Choosing moments to bound the energy of a seven-site cluster with 12 bonds in the extended Hubbard model

The seven sites have one orbital each, and the 12 bonds are 1–2–3–4–5–6, 1–3, 1–4, 1–6, 2–6, 3–5, 3–7 and 4–6. The Hamiltonian is H = −t Σ hᵢⱼ + U Σ nᵢ↑nᵢ↓ + V Σ (nᵢ − 1)(nⱼ − 1), where hᵢⱼ = Σσ (c†ᵢσ cⱼσ + h.c.) hops along a bond. Here t = 1, U = 8 and V = 2 on the bonds, so energies are in units of t.

E₀ is the lowest energy of this finite lattice model with seven electrons. Which of 10 families of constraints raise a lower bound on it most cheaply?

Bounds are rounded outwards (lower ones down, upper ones up). Unless stated otherwise, gaps and percentages come from the printed numbers.

The one-electron levels are −3.764, −0.735, −0.618, 0.447, 0.681, 1.618 and 2.372, so seven free electrons leave an open shell, with one in the orbital at 0.447, at a total of −9.79. With the interaction, the best determinant found gives E₀ ≤ −2.736, and a Lanczos vector of spin 1/2 over 1225 determinants gives E₀ ≤ −3.303. Their difference, 0.567, serves as the correlation energy.

A ground state chosen with total Sᶻ = ½ makes the matrix ⟨A†B⟩ positive semidefinite for A, B in any list of operators, and has ⟨A†(Σnᵢ − 7)⟩ = ⟨A†(Sᶻ − ½)⟩ = 0, so the least ⟨H⟩ under these conditions is a lower bound. The first list has 1, cᵢσ, nᵢ, nᵢ↑nᵢ↓, cᵢ↑cᵢ↓, the spins Sᵢ and their adjoints. Averaging over the symmetry (1↔4, 2↔5) leaves 178 unknown moments, and the bound is −9.744. No state has the optimal moments found. They make site 3 empty, single and double with probabilities p₀ = 0.000, p₁ = 1.000 and p₂ = 0.000, for which Cauchy–Schwarz limits √(⟨h₁₃⟩² + ⟨h₂₃⟩² + ⟨h₃₄⟩² + ⟨h₃₅⟩² + ⟨h₃₇⟩²) to √(8p₁)(√p₀ + √p₂) = 0.00, yet they have √(0.616² + 0.449² + 0.616² + 0.449² + 1.637²) = 1.96.

At site 2 the equations of motion are
  [c₂↑, H] = −c₁↑ − c₃↑ − c₆↑ + 8n₂↓c₂↑ + φc₂↑,
  [n₂↓c₂↑, H] = 8n₂↓c₂↑ + φn₂↓c₂↑ − (n₂↓c₁↑ − S⁻₂c₁↓ + c†₁↓c₂↑c₂↓) − (n₂↓c₃↑ − S⁻₂c₃↓ + c†₃↓c₂↑c₂↓) − (n₂↓c₆↑ − S⁻₂c₆↓ + c†₆↓c₂↑c₂↓),
where φ = 2(n₁ − 1) + 2(n₃ − 1) + 2(n₆ − 1) is the potential of the other sites.
They suggest some of these 10 candidates, each taken together with adjoints, spin-rotated images and i ↔ j:
- Hubbard operators: nᵢ↓cᵢ↑ on the 7 sites
- bond hops: c†ᵢσ cⱼσ′ on the 12 bonds
- bond pairs: cᵢσ cⱼσ′ on the 12 bonds
- spin-dressed electrons: Sᶻᵢcⱼ↑ + S⁻ᵢcⱼ↓ on the 12 bonds
- pair-dressed holes: c†ⱼ↓cᵢ↑cᵢ↓ on the 12 bonds
- spin-dressed Hubbard operators: Sᶻᵢ(nⱼ↓ − ½)cⱼ↑ + S⁻ᵢ(nⱼ↑ − ½)cⱼ↓ on the 12 bonds
- distant spin dressings: Sᶻᵢcₖ↑ + S⁻ᵢcₖ↓ on the 8 pairs i, k two bonds apart
- distant hops: c†ᵢσ cₖσ′ on the 8 pairs i, k two bonds apart
- three-site density matrices: ρ ⪰ 0 on the 22 connected triples
- stationarity conditions: ⟨[H, A†B]⟩ = 0, true of any eigenstate, for A and B of the form cᵢ↑ or nᵢ↓cᵢ↑

Each round tries every candidate left. The table gives the share of the remaining gap that it closes, and in brackets the moments that it adds. Of those that close at least 2% and a third of the round's largest share, the best per added moment is kept. A row ends when its family is kept. We stop after six rounds. Figures for sets whose bounds aren't printed use unrounded values.

candidate | round 1 | round 2 | round 3 | round 4 | round 5 | round 6
Hubbard operators | 62% (74)
bond hops | 72% (528) | 37% (502)
bond pairs | 50% (294) | 1% (268) | 22% (80)
spin-dressed electrons | 0.1% (437) | 29% (501) | 38% (380) | 35% (380) | 24% (340)
pair-dressed holes | 33% (358) | 3% (454) | 7% (362) | 6% (330) | 2% (296) | 11% (594)
spin-dressed Hubbard operators | 0.1% (496) | 7% (501) | 9% (501) | 8% (501) | 8% (501) | 11% (704)
distant spin dressings | <0.1% (227) | 15% (272) | 24% (220) | 16% (220) | 12% (175) | 14% (458)
distant hops | 18% (303) | 6% (285) | 43% (352) | 35% (278)
three-site density matrices | 68% (1937) | 55% (1869) | 49% (1577) | 38% (1545) | 27% (1527) | 21% (1339)
stationarity conditions | 0% (92) | 0% (92) | 0.1% (80) | 0.3% (80) | 0.3% (70) | 0.1% (70)

round | added | moments | largest block | seconds for the kept set | E₀ ≥ | gap/correlation energy
1 | Hubbard operators | 252 | 14 | 0.1 | −5.725 | 427%
2 | bond hops | 754 | 40 | 0.9 | −4.839 | 271%
3 | bond pairs | 834 | 40 | 0.7 | −4.508 | 213%
4 | distant hops | 1112 | 58 | 2.6 | −4.081 | 137%
5 | spin-dressed electrons | 1452 | 58 | 4.2 | −3.892 | 104%
6 | distant spin dressings | 1910 | 58 | 5.0 | −3.810 | 89%

The spin-dressed electrons work together with the Hubbard operators: they raise the bound by 0.008 in round 1, but by 0.700 in round 2. Once the Hubbard operators are in, the gain from bond hops falls from 4.662 to 0.886. Leaving one family out of the final set multiplies its gap by 1.34 (Hubbard operators), 2.3 (bond hops), 1.05 (bond pairs), 1.24 (distant hops), 1.34 (spin-dressed electrons) and 1.16 (distant spin dressings).

Here are some uncertified moments of the optima found, beside the symmetry-averaged trial state's. Some spin correlations are left out.

moment | round 1 | round 2 | round 6 | trial state
⟨n₁⟩ | 0.993 | 0.999 | 0.993 | 0.991
⟨n₂⟩ | 1.007 | 1.000 | 0.996 | 0.985
⟨n₃⟩ | 1.000 | 0.995 | 1.006 | 1.015
⟨n₆⟩ | 0.996 | 1.002 | 1.009 | 1.026
⟨n₇⟩ | 1.004 | 1.004 | 1.008 | 1.007
⟨n₁↑n₁↓⟩ | 0.079 | 0.068 | 0.070 | 0.064
⟨n₂↑n₂↓⟩ | 0.074 | 0.061 | 0.065 | 0.062
⟨n₃↑n₃↓⟩ | 0.118 | 0.086 | 0.092 | 0.087
⟨n₆↑n₆↓⟩ | 0.088 | 0.069 | 0.078 | 0.079
⟨n₇↑n₇↓⟩ | 0.033 | 0.031 | 0.043 | 0.045
⟨h₁₂⟩ | 0.802 | 0.630 | 0.736 | 0.840
⟨h₁₃⟩ | 0.578 | 0.501 | 0.419 | 0.353
⟨h₁₄⟩ | 0.549 | 0.698 | 0.474 | 0.409
⟨h₁₆⟩ | 0.623 | 0.497 | 0.406 | 0.196
⟨h₂₃⟩ | 0.602 | 0.634 | 0.443 | 0.304
⟨S₁·S₂⟩ | – | – | −0.274 | −0.378
⟨S₁·S₃⟩ | – | – | −0.062 | −0.050
⟨S₁·S₄⟩ | – | – | −0.087 | −0.032
⟨S₁·S₆⟩ | – | – | −0.055 | 0.098

The mean occupations per one-electron orbital, each rounded on its own, are:

level | round 1 | round 2 | round 6 | trial state
−3.764 | 1.971 | 1.904 | 1.806 | 1.759
−0.735 | 1.527 | 1.426 | 1.488 | 1.473
−0.618 | 1.545 | 1.370 | 1.454 | 1.466
0.447 | 0.897 | 1.144 | 0.920 | 0.936
0.681 | 0.688 | 0.792 | 0.613 | 0.511
1.618 | 0.299 | 0.238 | 0.397 | 0.413
2.372 | 0.074 | 0.126 | 0.322 | 0.441

With the multipliers checked in interval arithmetic, the families kept give −3.810 ≤ E₀ ≤ −3.303. For other values of V, here is the bracket with the first list and Hubbard operators, and the share of it that one more family closes. Families that would need 1800 moments or more in the original model are left out.

V | 0 | 1 | 4 | 8
E₀ ≤ | −2.683 | −2.956 | −4.638 | −19.574
E₀ ≥ | −4.129 | −4.814 | −9.670 | −27.030
bond hops | 8% | 24% | 52% | 31%
bond pairs | <0.1% | 1% | 7% | 3%
spin-dressed electrons | 64% | 46% | 8% | 2%
pair-dressed holes | 4% | 3% | 3% | 4%
spin-dressed Hubbard operators | 24% | 14% | 2% | 2%
distant spin dressings | 19% | 18% | 3% | 1%
distant hops | 0% | 3% | 16% | 7%
stationarity conditions | 0.1% | 0% | 0% | 0%